Three-index conditions on a few orbitals: nitrosyl chloride (ClNO), (6e, 5o)

The model geometry is Cs, with these bond lengths in Å: N–Cl 1.96; N–O 1.13. Angle: O–N–Cl 114°. H is the Coulomb Hamiltonian of 6 electrons in the 5 natural orbitals of a ¹A′ CASSCF/cc-pVTZ solution, with 13 inner orbitals (11 a′, 2 a″) kept full. This finite model is defined by its integrals in double precision, and its lower bounds say nothing about the continuum.

Orbitals (Cs labels; main atomic weights):
1 (a′): nonbonding; N 2s 58%, N 2p 20%
2 (a′): σ(N–O); O 2p 54%, N 2p 40%
3 (a″): π(N–O); O 2p 59%, N 2p 40%
4 (a″): π*(N–O); N 2p 57%, O 2p 40%
5 (a′): σ*(N–O); N 2p 34%, O 2p 28%, N 2s 16%

The determinant Φ with occupations |22200⟩ lies at −588.7659 hartree. E is H's lowest singlet eigenvalue, in millihartree (mEh) from there, and −E will be called the correlation energy. On which orbitals must T1 and T2′ be imposed to mend the DQG lower bound?

Energy bounds are rounded outwards (lower ones down, upper ones up). The gaps and percentages that follow come from the printed numbers.

⟨H⟩ is linear in the one- and two-electron density matrices (the moments), so its minimum under conditions that every state obeys is a lower bound, here certified in interval arithmetic. The minimizing moments are called the optimum. With annihilators a, occupations n = a†a and their total N, ⟨B†B⟩ ≥ 0 for any linear combination B of monomials aa (D), a†a† (Q) or a†a (G). For aaa (T1) or a†aa (T2), the three-electron terms cancel in ⟨B†B + BB†⟩ ≥ 0. T2′ is ⟨B†B + CC†⟩ ≥ 0, where C is of type a†aa and B adds single annihilators to it. The moments are spin-invariant, and obey the sum rules ⟨X(N − 6)⟩ = ⟨XS_z⟩ = 0 for X = 1 or a†a.

Full CI (28 ¹A′ functions) gives a state Ψ with the leading weights |22200⟩ 0.9518, |22020⟩ 0.0285, |21111⟩ 0.0116, |20202⟩ 0.0041, |02220⟩ 0.0028, |20022⟩ 0.0005 and occupations 1.994, 1.979, 1.930, 0.076, 0.022. Ψ proves E ≤ −90.5938 and is numerically exact, so a lower bound's gap to that is its own slack. DQG gives E ≥ −93.28 in 0.07 s, a gap of 2.6862 mEh, or 3.0% of the correlation energy.

Restricted to k orbitals, T1 and T2′ are matrices with one row for each operator, or k(2k² − k + 1) spin-adapted rows. The DQG optimum, with (uncertified) occupations 1.993, 1.977, 1.925, 0.081, 0.023, violates them by over 10⁻⁵ on 4 of the 10 pairs, 10 of the 10 triples and 5 of the 5 quadruples of orbitals. An eigenvalue is the least value of a condition's mean square over B with coefficients of norm 1. Each line below adds the conditions on one of the most violated sets to DQG, or on all sets of a size at once, as separate matrices.
orbitals | rows | lowest eigenvalue | E ≥ | DQG gap closed
{1,5} | 14 | −0.00024 | −93.25 | 1.1%
{1,4} | 14 | −0.00012 | −93.24 | 1.5%
{2,3,5} | 48 | −0.00059 | −93.15 | 4.8%
{2,4,5} | 48 | −0.00058 | −93.01 | 10%
{1,2,5} | 48 | −0.00051 | −93.08 | 7.4%
{2,3,4,5} | 116 | −0.0037 | −92.023 | 47%
{1,2,3,4} | 116 | −0.0011 | −92.92 | 13%
{1,2,3,5} | 116 | −0.00095 | −92.74 | 20%
{1,3,4,5} | 116 | −0.00080 | −92.95 | 12%
all pairs | 140 | – | −93.19 | 3.4%
all triples | 480 | – | −92.81 | 17%
all quadruples | 580 | – | −91.721 | 58%

Now grow the best of those quadruples, 2 [σ(N–O)], 3 [π(N–O)], 4 [π*(N–O)] and 5 [σ*(N–O)], by adding each time the orbital that exposes the lowest eigenvalue. The DQG optimum violates T1 on the set. Take B₁ = a₅↑a₄↑a₃↓, B₂ = a₅↓a₄↑a₃↑ and B₃ = a₅↓a₅↑a₂↑ (braces are anticommutators).
rounded mean of | Ψ | DQG
{B₁†, B₁} = n₃↓n₄↑n₅↑ + (1−n₃↓)(1−n₄↑)(1−n₅↑) = 1 − n₃↓ − n₄↑ − n₅↑ + n₃↓n₄↑ + n₃↓n₅↑ + n₄↑n₅↑ | 0.00376 | 0.00309
{B₂†, B₂} = n₃↑n₄↑n₅↓ + (1−n₃↑)(1−n₄↑)(1−n₅↓) | 0.00076 | 0.00088
{B₃†, B₃} = n₂↑n₅↑n₅↓ + (1−n₂↑)(1−n₅↑)(1−n₅↓) | 0.00041 | 0.00015
{B₁†, B₂} = [n₄↑ + (1−n₄↑)]a†₃↓a†₅↑a₅↓a₃↑ = a†₃↓a†₅↑a₅↓a₃↑ | 0.00143 | 0.00156
{B₁†, B₃} = −[n₅↑ + (1−n₅↑)]a†₃↓a†₄↑a₅↓a₂↑ = −a†₃↓a†₄↑a₅↓a₂↑ | −0.00096 | −0.00077
{B₂†, B₃} = [n₅↓ + (1−n₅↓)]a†₃↑a†₄↑a₅↑a₂↑ = a†₃↑a†₄↑a₅↑a₂↑ | −0.00041 | −0.00011
For B = B₁ − B₂ + 2B₃, the last column gives ⟨B†B + BB†⟩ = 0.00309 + 0.00088 + 4×0.00015 − 2×0.00156 − 4×0.00077 + 4×0.00011 = −0.00119, against 0.00110 in Ψ.
The DQG optimum violates T2′ on the set. Take B₁ = a†₃↓a₄↑a₂↑, B₂ = a†₄↓a₅↑a₄↑ and B₃ = a†₂↓a₄↑a₃↑.
rounded mean of | Ψ | DQG
{B₁†, B₁} = n₂↑(1−n₃↓)n₄↑ + (1−n₂↑)n₃↓(1−n₄↑) = n₃↓ − n₂↑n₃↓ + n₂↑n₄↑ − n₃↓n₄↑ | 0.0327 | 0.0367
{B₂†, B₂} = n₄↑(1−n₄↓)n₅↑ + (1−n₄↑)n₄↓(1−n₅↑) | 0.0037 | 0.0029
{B₃†, B₃} = (1−n₂↓)n₃↑n₄↑ + n₂↓(1−n₃↑)(1−n₄↑) | 0.0004 | 0.0001
{B₁†, B₂} = −[n₄↑ + (1−n₄↑)]a†₂↑a†₄↓a₅↑a₃↓ = −a†₂↑a†₄↓a₅↑a₃↓ | 0.0100 | 0.0108
{B₁†, B₃} = −[n₄↑ + (1−n₄↑)]a†₂↑a†₂↓a₃↓a₃↑ = −a†₂↑a†₂↓a₃↓a₃↑ | −0.0024 | −0.0004
{B₂†, B₃} = −[n₄↑ + (1−n₄↑)]a†₂↓a†₅↑a₄↓a₃↑ = −a†₂↓a†₅↑a₄↓a₃↑ | −0.0010 | −0.0008
For B = B₁ − 3B₂ − 3B₃, the last column gives ⟨B†B + BB†⟩ = 0.0367 + 9×0.0029 + 9×0.0001 − 6×0.0108 + 6×0.0004 − 18×0.0008 = −0.0131, against 0.0060 in Ψ. With 116 rows on {2,3,4,5} (0.1 s), E ≥ −92.023: 47% of the DQG gap is closed.

Orbital 1 [nonbonding] comes last. The previous optimum violates T1 on the enlarged set. Take B₁ = a₄↑a₂↑a₁↓, B₂ = a₄↓a₂↑a₁↑, B₃ = a₅↓a₃↑a₂↑ and B₄ = a₅↑a₃↓a₂↑.
rounded mean of | Ψ | optimum
{B₁†, B₁} = n₁↓n₂↑n₄↑ + (1−n₁↓)(1−n₂↑)(1−n₄↑) = 1 − n₁↓ − n₂↑ − n₄↑ + n₁↓n₂↑ + n₁↓n₄↑ + n₂↑n₄↑ | 0.03228 | 0.03289
{B₂†, B₂} = n₁↑n₂↑n₄↓ + (1−n₁↑)(1−n₂↑)(1−n₄↓) | 0.03077 | 0.03138
{B₃†, B₃} = n₂↑n₃↑n₅↓ + (1−n₂↑)(1−n₃↑)(1−n₅↓) | 0.00392 | 0.00416
{B₄†, B₄} = n₂↑n₃↓n₅↑ + (1−n₂↑)(1−n₃↓)(1−n₅↑) | 0.00085 | 0.00079
{B₁†, B₂} = [n₂↑ + (1−n₂↑)]a†₁↓a†₄↑a₄↓a₁↑ = a†₁↓a†₄↑a₄↓a₁↑ | −0.00008 | −0.00017
{B₁†, B₃} = −[n₂↑ + (1−n₂↑)]a†₁↓a†₄↑a₅↓a₃↑ = −a†₁↓a†₄↑a₅↓a₃↑ | −0.00104 | −0.00164
{B₁†, B₄} = −[n₂↑ + (1−n₂↑)]a†₁↓a†₄↑a₅↑a₃↓ = −a†₁↓a†₄↑a₅↑a₃↓ | 0.00128 | 0.00190
{B₂†, B₃} = −[n₂↑ + (1−n₂↑)]a†₁↑a†₄↓a₅↓a₃↑ = −a†₁↑a†₄↓a₅↓a₃↑ | 0.00128 | 0.00190
{B₂†, B₄} = −[n₂↑ + (1−n₂↑)]a†₁↑a†₄↓a₅↑a₃↓ = −a†₁↑a†₄↓a₅↑a₃↓ | −0.00104 | −0.00164
{B₃†, B₄} = [n₂↑ + (1−n₂↑)]a†₃↑a†₅↓a₅↑a₃↓ = a†₃↑a†₅↓a₅↑a₃↓ | 0.00143 | 0.00154
For B = B₁ − B₂ + 4B₃ − 10B₄, the last column gives ⟨B†B + BB†⟩ = 0.03289 + 0.03138 + 16×0.00416 + 100×0.00079 + 2×0.00017 − 8×0.00164 − 20×0.00190 − 8×0.00190 − 20×0.00164 − 80×0.00154 = −0.01215, against 0.03157 in Ψ.
The previous optimum violates T2′ on the enlarged set. Take B₁ = a†₁↓a₅↑a₂↑ and B₂ = a†₁↓a₂↑a₁↑.
rounded mean of | Ψ | optimum
{B₁†, B₁} = (1−n₁↓)n₂↑n₅↑ + n₁↓(1−n₂↑)(1−n₅↑) = n₁↓ − n₁↓n₂↑ − n₁↓n₅↑ + n₂↑n₅↑ | 0.00059 | 0.00061
{B₂†, B₂} = n₁↑(1−n₁↓)n₂↑ + (1−n₁↑)n₁↓(1−n₂↑) | 0.00009 | 0.00021
{B₁†, B₂} = −[(1−n₁↓)n₂↑ − n₁↓(1−n₂↑)]a†₅↑a₁↑ = (n₁↓ − n₂↑)a†₅↑a₁↑ | −0.00002 | −0.00049
In the last column the cross term's size exceeds the Cauchy–Schwarz limit √(0.00061×0.00021) = 0.00036. For B = B₁ + B₂, ⟨B†B + BB†⟩ = 0.00061 + 0.00021 − 2×0.00049 = −0.00016, against 0.00064 in Ψ. With 230 rows on {1,2,3,4,5} (0.3 s), E ≥ −90.6713: 97% of the DQG gap is closed, and 0.0775 mEh (0.086% of the correlation energy) is left.

Leaving one orbital out loses part of the full gain, from DQG to T1 and T2′ on all orbitals:
orbital | occupation in Ψ | E ≥ | share of the full gain lost
1 [nonbonding] | 1.994 | −92.023 | 52%
2 [σ(N–O)] | 1.979 | −92.95 | 87%
3 [π(N–O)] | 1.930 | −92.69 | 77%
4 [π*(N–O)] | 0.076 | −92.74 | 79%
5 [σ*(N–O)] | 0.022 | −92.92 | 86%